Do 6gσ and 6hσ cross in MgH¹²⁺?

An electron in ℝ³ has H = −½Δ − 12/r_A − 1/r_B in atomic units, with A and B fixed R apart. In ξ = (r_A+r_B)/R and η = (r_B−r_A)/R, the level 6gσ has axial angular momentum m = 0, one node in ξ and 4 nodes in η, and 6hσ has m = 0, no node in ξ and 5 nodes in η (the names are those of the united atom). Are their energies E(R) ever equal?

Bounds are rounded outwards (lower ones down, upper ones up). The column "apart by at least" and the percentage come from the printed bounds.

6gσ starts from charge 13's 6g as −169/72 − 0.02710R². 2sσ, 3pσ, 4dσ, 5fσ and 6gσ never cross, so at large R they end at −18 (n = 2 on A), −8 (n = 3 on A), −9/2 (n = 4 on A), −72/25 (n = 5 on A) and −2 (n = 6 on A), 6gσ with parabolic numbers n₁ = 1, n₂ = 4. There it is about −2 − 1/R − 9/(4R²).
6hσ starts from charge 13's 6h as −169/72 − 0.01459R². The levels 1sσ, 2pσ, … differ only in η nodes and never cross. At large R the first 5 go to A's n = 1 to 5, so 6hσ ends at −2 on A, with n = 6 and parabolic numbers n₁ = 0, n₂ = 5. There it is about −2 − 1/R − 15/(4R²).
These series put 6gσ lower at small R and 6hσ lower at large R.

With E = −2p²/R², 2r_Ar_B(H−E) is the sum of X = −∂(ξ²−1)∂ + p²(ξ²−1) − 13Rξ on ξ > 1 and Y = −∂(1−η²)∂ + p²(1−η²) − 11Rη on |η| < 1. 6gσ pairs X's second eigenvalue α with Y's fifth β, and 6hσ the lowest with the sixth. As α + β grows with p and vanishes at the level, a level is above a trial energy exactly when its α + β > 0 there. On Laguerre and Legendre series, X and Y are diagonal plus a sum of squares. Dropping the squares beyond a cut gives exact floors under α and β, and zeroing the coefficients beyond it gives ceilings.
At R = 2 and p = 2.22, 6gσ has α ≤ −26.1 and β ≤ 25.8, so α + β ≤ −0.3; 6hσ has α ≥ −34.1 and β ≥ 34.5, so α + β ≥ 0.4. So 6gσ < −2(2.22/2)² < 6hσ.
At R = 3.5 and p = 4, 6gσ has α ≥ −35.1 and β ≥ 37.1, so α + β ≥ 2; 6hσ has α ≤ −44.7 and β ≤ 44.1, so α + β ≤ −0.6. So 6hσ < −2(4/3.5)² < 6gσ.
Hence they cross between 2 and 3.5. At 3.5, cuts at N Laguerre and L Legendre terms give:
N | L | 6hσ | 6gσ | apart by at least | time
3 | 7 | [−5.09, −2.07] | [−3.39, −2.13] | overlap | 20 ms
3 | 9 | [−2.94, −2.57] | [−2.66, −2.36] | overlap | 20 ms
4 | 11 | [−2.722, −2.690] | [−2.458, −2.444] | 0.232 | 20 ms
5 | 13 | [−2.695, −2.694] | [−2.448, −2.447] | 0.246 | 20 ms

Bisecting [2, 3.5], with cuts that enclose each level to 1/30 of their difference before rounding:
R | 6gσ | 6hσ | lower | N, L (each the larger of the two levels')
3 | [−2.516, −2.513] | [−2.584, −2.581] | 6hσ | 5, 12
2.5 | [−2.556, −2.554] | [−2.485, −2.483] | 6gσ | 5, 11
2.8 | [−2.5358, −2.5356] | [−2.5389, −2.5388] | 6hσ | 6, 13
2.6 | [−2.552, −2.550] | [−2.501, −2.500] | 6gσ | 5, 12
2.7 | [−2.546, −2.544] | [−2.520, −2.518] | 6gσ | 5, 12
2.75 | [−2.541, −2.540] | [−2.529, −2.528] | 6gσ | 5, 12
2.78 | [−2.5377, −2.5375] | [−2.5348, −2.5347] | 6gσ | 6, 13
2.79 | [−2.53665, −2.53664] | [−2.53677, −2.53676] | 6hσ | 6, 14
2.785 | [−2.5372, −2.5371] | [−2.5358, −2.5357] | 6gσ | 6, 13
A crossing lies in [2.785, 2.79], a range of 0.18%. The product RE falls as R grows, by the virial theorem, so the energy there is between 2.79×(−2.5367)/2.785 ≥ −2.5413 and 2.785×(−2.5371)/2.79 ≤ −2.5325, using long cuts for 6gσ's floor at 2.79 and its ceiling at 2.785.

There, uncertified, 6gσ has kinetic energy 2.27, ⟨ξ⟩ = 1.61 and ⟨η⟩ = −0.40 in its eigenfunctions of X and Y, and 6hσ has 3.11, 1.63 and −0.28, so the slopes differ by 0.84/2.79 ≈ 0.30. Both have m = 0, yet the non-crossing rule fails, because α is a further conserved quantity: about −31.2 for 6gσ and −38.9 for 6hσ.

Since RE falls, on a stretch [x, y] the difference 6gσ − 6hσ is at least (y × 6gσ's floor at y − x × 6hσ's ceiling at x)/y:
on [7.64, 8], (7.64×2.286 − 8×2.163)/8 ≥ 0.0201;
on [7.17, 7.64], (7.17×2.34 − 7.64×2.18)/7.64 ≥ 0.0160;
on [6.46, 7.17], (6.46×2.47 − 7.17×2.19)/7.17 ≥ 0.0354;
on [5.4, 6.46], (5.4×2.68 − 6.46×2.22)/6.46 ≥ 0.0202;
on [4.4, 5.4], (4.4×2.79 − 5.4×2.27)/5.4 ≥ 0.00333;
on [3.84, 4.4], (3.84×2.75 − 4.4×2.35)/4.4 ≥ 0.0500;
on [3.52, 3.84], (3.52×2.69 − 3.84×2.41)/3.84 ≥ 0.0558;
on [3.5, 3.52], (3.5×2.69 − 3.52×2.45)/3.52 ≥ 0.224.
That excludes a crossing from 3.5 to 8.